Temple and Schur bounds for Fe₄ as a sulfide-bridged cubane

All 4 sites are Fe³⁺ (s = 5/2). H = Σ J Sᵢ·Sⱼ over 6 bonds (model values, cm⁻¹):
J = 450 on 1–3
J = 400 on 3–4
J = 200 on 1–2, 1–4, 2–4
J = 180 on 2–3
Bound E(S), the lowest energy of total spin S, and find the ground state's spin.

Bounds are rounded outwards (lower ones down, upper ones up), and the squared elements w and the terms of Schur's sum are rounded up. Errors and differences come from the printed numbers.

With S(…) summing spins, H is H₀ = 200 S₁·S₄ + 400 S(1,4)·S₃ + 200 S(1,3,4)·S₂ plus V = 50 S₁·S₃ − 20 S₂·S₃. If S(1,4) and S(1,3,4) have spins a and b, H₀ has Kambe's levels ε = −100 a(a+1) + 100 b(b+1) + 100 S(S+1) − 4375. Piece by piece,
  50 S₁·S₃ ≥ −50×(5/2)×(5/2 + 1) = −437.5
  −20 S₂·S₃ ≥ −20×(5/2)×(5/2) = −125
So V ≥ −437.5 − 125 = −562.5.

By Weyl, a sector's nth level is at least its nth ε − 562.5; ρ is this bound for n = 2. Its first Kambe state has ⟨H⟩ = η ≥ E, where each bond of V adds J × projection factors × the dot product of the groups it joins. V's squared elements w to other states follow from 6j symbols, and only nonzero ones are listed. Temple gives E ≥ η − Σw/(ρ − η) if η < ρ. The Schur complement gives E ≥ L if L < ρ and Σ w/(ε − 562.5 − L) ≤ η − L.

S = 0, 6 multiplets: (a, b) = (5, 5/2) at ε = −6500, (4, 5/2) at −5500, (3, 5/2) at −4700, (2, 5/2) at −4100, …
  η = −6500 + 50×(1/2)×(−15) − 20×(−5/7)×(−35/4) = −7000, and ρ = −6062.5.
  To (4, 5/2) at −5500: w = 50²×275/144 < 4775
  Temple: E ≥ −7000 − 4775/937.5 ≥ −7005.10.
  Schur: L = −7005.07 works, as 4775/942.57 ≤ 5.066 ≤ 5.07.

S = 1, 15 multiplets: (a, b) = (5, 5/2) at ε = −6300, (4, 3/2) at −5800, (5, 7/2) at −5600, (4, 5/2) at −5300, …
  η = −6300 + 50×(1/2)×(−15) − 20×(−5/7)×(−31/4) = −47500/7, between −6785.7143 and −6785.7142, and ρ = −6362.5.
  To (5, 7/2) at −5600: w = 20²×150/49 < 1224.5
  To (4, 5/2) at −5300: w = 50²×275/144 < 4774.4
  Temple: E ≥ −6785.7143 − 5998.9/423.2142 ≥ −6799.89.
  Schur: L = −6792.79 works, as 1224.5/630.29 + 4774.4/930.29 ≤ 1.9428 + 5.1322 = 7.075 ≤ 7.0757.

Diagonalization certifies −7003.9080 ≤ E(0) ≤ −7003.9079. Errors from that upper end, relative to η − E ≈ −7000 + 7003.9079 = 3.9079, with Schur and Ritz keeping the lowest Kambe states exactly:
  Weyl: ≥ −7062.5 (1499%)
  Temple: ≥ −7005.10 (31%)
  1 state: ≥ −7005.07 (30%), ≤ −7000 (100%)
  2 states: ≥ −7003.9141 (0.16%), ≤ −7003.885 (0.59%)
  3 states: ≥ −7003.9080 (<0.01%), ≤ −7003.9078 (<0.01%)
Second-order perturbation theory, −7000 − 4775/1000 ≈ −7004.78, is too low by 22% of η − E.

For other spins Weyl gives E(2) ≥ −6462.5 from (5, 5/2), E(3) ≥ −5862.5 from (5, 5/2), E(4) ≥ −5062.5 from (5, 5/2), and no less for the rest. So S = 0 is lowest, by between −6792.79 + 7003.9079 = 211.1179 and −6785.7142 + 7003.908 = 218.1938 cm⁻¹.